Moment hierarchy for the spin-1 Heisenberg model on a bond-depleted body-centred cubic lattice, J = (1, 0.8)

Spins 1 sit on an infinite body-centred cubic lattice with 1/3 of its bonds removed. Its 3D cell has three sites (A1, A2, B), and B(1,1,0) is B shifted by (1,1,0) cells. Each cell's eight bonds form two symmetry classes:
class 1, J₁ = 1: A1–B, A1–B(1,1,0), A2–B(1,0,1), A2–B(0,1,1) (making sheets)
class 2, J₂ = 0.8: A1–A2, A1–A2(−1,0,0), A1–A2(0,−1,0), A1–A2(−1,−1,0) (making sheets)
H = Σ J Sᵢ·Sⱼ counts each bond once, with ħ = 1. Bound the ground-state energy per site, e.

Bounds and proved ranges are rounded outwards (lower ends down, upper ends up), and a tiny safety margin can shift even round values. Gaps and percentages come from the printed numbers.

Let c₁, c₂ be the means of ⟨S·S⟩ over each class. Then e = (4/3)c₁ + (16/15)c₂. Squares give a first bound. Their four-spin terms cancel by S×S = iS, and an unbonded pair is given its extreme S·S.
Let S be A1's spin, and L₁ the sum over B, B(1,1,0) and L₂ the sum over A2, A2(−1,0,0), A2(0,−1,0), A2(−1,−1,0). For U = −5.7 S − L₁ − 0.7 L₂ + iS×(L₁ + 0.7 L₂) and V = 5.7 + S·(L₁ + 0.7 L₂),
  0 ≤ U†·U + V² = 97.47 + 31.2 S·L₁ + 22.47 S·L₂ + 3L₁² + 4.2 L₁·L₂ + 1.47 L₂².
On average S·L₁ = 2c₁, S·L₂ = 4c₂, L₁² ≤ 6, L₁·L₂ ≤ 8 and L₂² ≤ 20, so 62.4 c₁ + 89.88 c₂ ≥ −178.47.
Let S be B's spin, and L₁ the sum over A1, A1(−1,−1,0), A2(−1,0,−1), A2(0,−1,−1). For U = −5S − L₁ + iS×L₁ and V = 5 + S·L₁,
  0 ≤ U†·U + V² = 75 + 27S·L₁ + 3L₁².
On average S·L₁ = 4c₁ and L₁² ≤ 20, so 108c₁ ≥ −135.
Multiplying by 0.01187 and 0.005489 and adding gives e ≥ −2.85946 + R, with the remainder R = −0.00017 c₁ − 0.00021 c₂ (rounded away from zero). Since c₁ ≤ 1 and c₂ ≤ 1, R ≥ −0.00038. So e ≥ −2.8599.

Any state bounds e from above. These repeat a unit along the given cell vectors, perhaps with commuting or disjoint gates on top, so that interval arithmetic can evaluate them on the infinite lattice.
optimized unit | repeated by | e ≤
six unentangled spins | (1,1,−2) (1,0,0) (0,1,0) | −2.4 + 10⁻⁶
six spins with 16 commuting gates exp(−iθSᶻSᶻ), one a bond, in local axes | (1,1,−2) (1,0,0) (0,1,0) | −2.6380
two 9-site and one 6-site cluster | (2,0,0) (1,1,−2) (0,2,0) | −2.5144
two 9-site and one 6-site cluster joined by eight 3-site gates | (2,0,0) (1,1,−2) (0,2,0) | −2.5891

The matrix ⟨P†Q⟩ over any list of operators is positive semidefinite in every state. A ground state averaged over symmetries keeps its energy, so entries can be equated under translations and 8 point operations, and many vanish or coincide by spin symmetries and time reversal. Optimizing over the remaining entries, or moments, is a semidefinite program, whose dual certificate is verified in interval arithmetic. Lists are centred on A1 and B, with 1 included, and reach is the sum of an operator's sites' distances from the centre, in bonds. For example, with A1, B, A2 as sites 0 to 2, the matrix's real part, summed over components, includes
P \ Q | S₀ | S₁ | S₂ | iS₀×S₁ | iS₀×S₂
S₀ | 2 | c₁ | c₂ | −c₁ | −c₂
S₁ | c₁ | 2 | ⟨S₁·S₂⟩ | c₁ | 0
S₂ | c₂ | ⟨S₁·S₂⟩ | 2 | 0 | c₂
iS₀×S₁ | −c₁ | c₁ | 0 | 4 − c₁ − ⟨(S₀·S₁)²⟩ | 2⟨S₁·S₂⟩ − Re⟨(S₀·S₁)(S₀·S₂)⟩
iS₀×S₂ | −c₂ | 0 | c₂ | 2⟨S₁·S₂⟩ − Re⟨(S₀·S₁)(S₀·S₂)⟩ | 4 − c₂ − ⟨(S₀·S₂)²⟩

rung | operators added (how many at each centre) | moments | e ≥ | relative gap to −2.6380 | uncertified c₁, c₂ | seconds
1 | Sᵢ to reach 1 (7+5) | 10 | −4.8001 | 82% | −2.00, −2.00 | <0.1
2 | Sᵢ to reach 2 (26+23) | 51 | −4.8001 | 82% | −2.00, −2.00 | <0.1
3 | Sᵢ·Sⱼ on bonds to reach 3 (32+24) | 152 | −4.8001 | 82% | −2.00, −2.00 | <0.1
4 | Sᵢ×Sⱼ on bonds to reach 3 (32+24) | 330 | −2.8386 | 7.6% | −1.23, −1.13 | 0.2
5 | rank-2 SᵢSⱼ on bonds to reach 3 (32+24) | 330 | −2.8333 | 7.4% | −1.22, −1.13 | 0.2
6 | products of spins two steps apart to reach 2 (102+72) | 1210 | −2.7251 | 3.3% | −1.18, −1.08 | 1
7 | three-spin products to reach 2 (60+24) | 1312 | −2.7216 | 3.2% | −1.18, −1.08 | 2
8 | Sᵢ to reach 4 (161+157); Sᵢ·Sⱼ on bonds to reach 5 (106+104) | 3985 | −2.7013 | 2.4% | −1.17, −1.07 | 29
Rank 2 is the symmetric traceless part of the tensor product, and pairs two steps apart get all three products. Three-spin products live on connected triples, as Sᵢ(Sⱼ·Sₖ) and Sᵢ·(Sⱼ×Sₖ). The levels of a three-arm star require 2c₁ + c₂ ≥ −4, but rungs 1, 2 and 3 have −6.00, −6.00 and −6.00. Rung 4 has −3.59.

Starting from rung 7's −2.7216, each group of operators is either dropped or extended by one shell, and the extensions' gains were used to choose rung 8:
operators | e ≥ if dropped | next reach (how many) | moments | e ≥ if extended
Sᵢ | −2.8507 | 3 (74+71) | 1728 | −2.7112
Sᵢ·Sⱼ on bonds | −2.7391 | 5 (106+104) | 2158 | −2.7212
Sᵢ×Sⱼ on bonds | −2.7956 | 5 (106+104) | 2990 | −2.7146
rank-2 SᵢSⱼ on bonds | −2.7217 | not run | – | –
products of spins two steps apart | −2.7775 | not run | – | –
three-spin products | −2.7251 | 3 (164+104) | 2374 | −2.7143
Dropping Sᵢ costs most, 0.1291 or 154% of that rung's gap. Of the extensions that were run, that of Sᵢ gains most, 0.0104 or 12% of that rung's gap.

Rung 8 raises the −2.8599 worked out above to −2.7013, with a separate certificate that isn't printed. So −2.7013 ≤ e ≤ −2.6380, which is 0.2380 to 0.3013 below the unentangled state's −2.4. Quantum Monte Carlo on 1152 sites at temperature 1/20 gives an uncertified −2.6677 ± 0.0007, 53% of the way from the lower bound to the upper. Minimizing and maximizing a mean under rung 7 and e ≤ −2.6380 bounds it too.
symmetry-averaged mean | rung 8, uncertified | best trial state | proved range
c₁ | −1.166 | −1.132 | −1.225 to −1.052
c₂ | −1.075 | −1.059 | −1.158 to −0.942
S·S on A1–A1(1,0,0) (2 steps) | 0.907 | not run | 0.651 to 0.995
S·S on A1–B(0,0,1) (2 steps) | 0.920 | not run | ≥ 0.673
S·S on A1–B(1,0,0) (3 steps) | −0.899 | not run | −1.163 to −0.484
S·S on A1–A1(0,0,1) (3 steps) | −0.897 | not run | −1.193 to −0.426
S·S on A1–A2(0,0,−1) (4 steps) | 0.899 | not run | not run

At other values of J₂, rung 7 and a state with commuting gates, its repeating unit and angles chosen afresh for each row, give these bounds, beside the rung's uncertified means:
J₂ | e ≥ | e ≤ | relative gap | c₁ | c₂ | S·S on A1–A1(1,0,0)
0.2 | −1.8876 | −1.8205 | 3.7% | −1.22 | −0.99 | 0.88
0.4 | −2.1569 | −2.0845 | 3.5% | −1.21 | −1.03 | 0.90
0.6 | −2.4361 | −2.3581 | 3.3% | −1.19 | −1.06 | 0.91
1 | −3.0119 | −2.9223 | 3.1% | −1.16 | −1.10 | 0.92
1.2 | −3.3056 | −3.2096 | 3.0% | −1.15 | −1.11 | 0.93
1.6 | −3.9010 | −3.7909 | 2.9% | −1.13 | −1.12 | 0.93